The Neumann gap of a polyomino of 26 squares

· · · A B · · · · ·
· · · C · · · · D ·
· · E F G H I J K L
· M N O P Q · · R ·
· S · T U V · · · ·
W X · · · Y · · · ·
· Z · · · · · · · ·

With ∂ψ/∂n = 0 on the boundary of these 26 unit squares, the continuum −∇² has λ₁ = 0. Bound λ₂. Where does the comparison with a graph lose?

Bounds are rounded outwards (lower ones down, upper ones up). Widths come from the printed bounds.

Let m be the mean of ψ on a square. Over adjacent pairs, Σ(m − m′)² ≤ ∫|∇ψ|², and the variance within the squares is at most ∫|∇ψ|²/π². Adding the variances between and within them gives 1/λ₂ ≤ 1/a + 1/π², where a is the gap of the squares' graph Laplacian.

Dropping NO, OP, PQ, TU and UV leaves a tree. Join every pair of squares by its path. By Cauchy–Schwarz, 26/a is at most the largest total length of the paths through one link.

link | smaller side | sizes | each side's summed distances to it | total length
FG | ABCEFMNOSTWXZ | 13, 13 | 36, 37 | 13×13 + 13×36 + 13×37 = 1118
GH | DHIJKLQRVY | 10, 16 | 24, 52 | 10×16 + 16×24 + 10×52 = 1064
EF | EMNSWXZ | 7, 19 | 20, 59 | 7×19 + 19×20 + 7×59 = 926
EN | MNSWXZ | 6, 20 | 14, 78 | 6×20 + 20×14 + 6×78 = 868
HI | DIJKLR | 6, 20 | 12, 74 | 6×20 + 20×12 + 6×74 = 804
MN | MSWXZ | 5, 21 | 9, 98 | 5×21 + 21×9 + 5×98 = 784
IJ | DJKLR | 5, 21 | 7, 94 | 5×21 + 21×7 + 5×94 = 722
MS | SWXZ | 4, 22 | 5, 119 | 4×22 + 22×5 + 4×119 = 674
JK | DKLR | 4, 22 | 3, 115 | 4×22 + 22×3 + 4×115 = 614
SX | WXZ | 3, 23 | 2, 141 | 3×23 + 23×2 + 3×141 = 538
HQ | QVY | 3, 23 | 3, 86 | 3×23 + 23×3 + 3×86 = 396
CF | ABC | 3, 23 | 3, 80 | 3×23 + 23×3 + 3×80 = 378
QV | VY | 2, 24 | 1, 109 | 2×24 + 24×1 + 2×109 = 290
AC | AB | 2, 24 | 1, 103 | 2×24 + 24×1 + 2×103 = 278
FO | OT | 2, 24 | 1, 83 | 2×24 + 24×1 + 2×83 = 238
GP | PU | 2, 24 | 1, 83 | 2×24 + 24×1 + 2×83 = 238
WX | W | 1, 25 | 0, 165 | 25 + 165 = 190
XZ | Z | 1, 25 | 0, 165 | 25 + 165 = 190
DK | D | 1, 25 | 0, 139 | 25 + 139 = 164
KL | L | 1, 25 | 0, 139 | 25 + 139 = 164
KR | R | 1, 25 | 0, 139 | 25 + 139 = 164
VY | Y | 1, 25 | 0, 133 | 25 + 133 = 158
AB | B | 1, 25 | 0, 127 | 25 + 127 = 152
OT | T | 1, 25 | 0, 107 | 25 + 107 = 132
PU | U | 1, 25 | 0, 107 | 25 + 107 = 132

So a ≥ 1/43 and λ₂ ≥ 0.0232. The full Laplacian has the diagonal (2, 1, 2, 1, 2, 4, 3, 3, 2, 2, 4, 1, 2, 3, 4, 4, 3, 1, 2, 2, 3, 3, 1, 3, 1, 1). With 0.0559 taken off it, the pivots are 1.94, 0.430, 0.814, 0.944, 1.94, 2.20, 2.49, 2.54, 1.55, 1.30, 2.12, 0.471, 1.94, 1.77, 2.45, 2.74, 1.73, −0.040, 1.23, 1.53, 1.95, 2.45, 0.944, 1.06, 0.536, 0.00066. Only R's is negative, so a > 0.0559 and λ₂ ≥ 0.0555. From above, try a bilinear ψ with these corner values:

  ·   ·   ·  −6  −6  −6   ·   ·   ·   ·   ·
  ·   ·   ·  −5  −6  −6   ·   ·  23  23   ·
  ·   ·  −6  −5  −4   1   7  14  21  23  24
  · −11  −8  −6  −3   0   5  14  21  23  24
  · −12 −11  −5  −3  −1   0   ·  23  23   ·
−17 −16 −15  −3  −3  −1  −1   ·   ·   ·   ·
−17 −17 −17   ·   ·  −1  −1   ·   ·   ·   ·
  · −18 −18   ·   ·   ·   ·   ·   ·   ·   ·

Summed from A to Z, ∫|∇ψ|² = (4 + 0 + 10 + 16 + 28 + 28 + 100 + 196 + 394 + 294 + 24 + 6 + 52 + 118 + 40 + 40 + 124 + 16 + 102 + 16 + 24 + 4 + 4 + 16 + 0 + 6)/6 = 277, ∫ψ² = (1192 + 1296 + 904 + 18232 + 1420 + 742 + 130 + 478 + 3796 + 11172 + 17436 + 19884 + 3994 + 2080 + 670 + 130 + 94 + 18232 + 6612 + 448 + 156 + 22 + 10102 + 9514 + 36 + 11028)/36 = 11650/3 and ∫ψ = −2. Without its mean, ψ gives λ₂ ≤ 0.0714. On triangles of diameter h, Crouzeix–Raviart elements with Liu's correction, and conforming linear ones, give these lower and upper bounds:

h | edges | lower | upper | width/upper | time
1 | 178 | 0.0596 | 0.0715 | 17% | 9 ms
1/2 | 668 | 0.0629 | 0.0677 | 7.1% | 10 ms
1/4 | 2584 | 0.0642 | 0.0662 | 3.0% | 40 ms
1/8 | 10160 | 0.06483 | 0.06559 | 1.2% | 0.3 s (also bounding λ₃ to λ₆)

Test each step on an accurate normalized trial state, of energy 0.06521 (uncertified). Its Σ(m − m′)² is 0.0569, which is 87% of that energy. Its means carry 99.5% of the norm, and their Rayleigh quotient on the graph is 0.0572, against a ≈ 0.0560. The largest jumps in m are 0.11 at IJ, 0.10 at HI, 0.076 at JK and 0.068 at GH.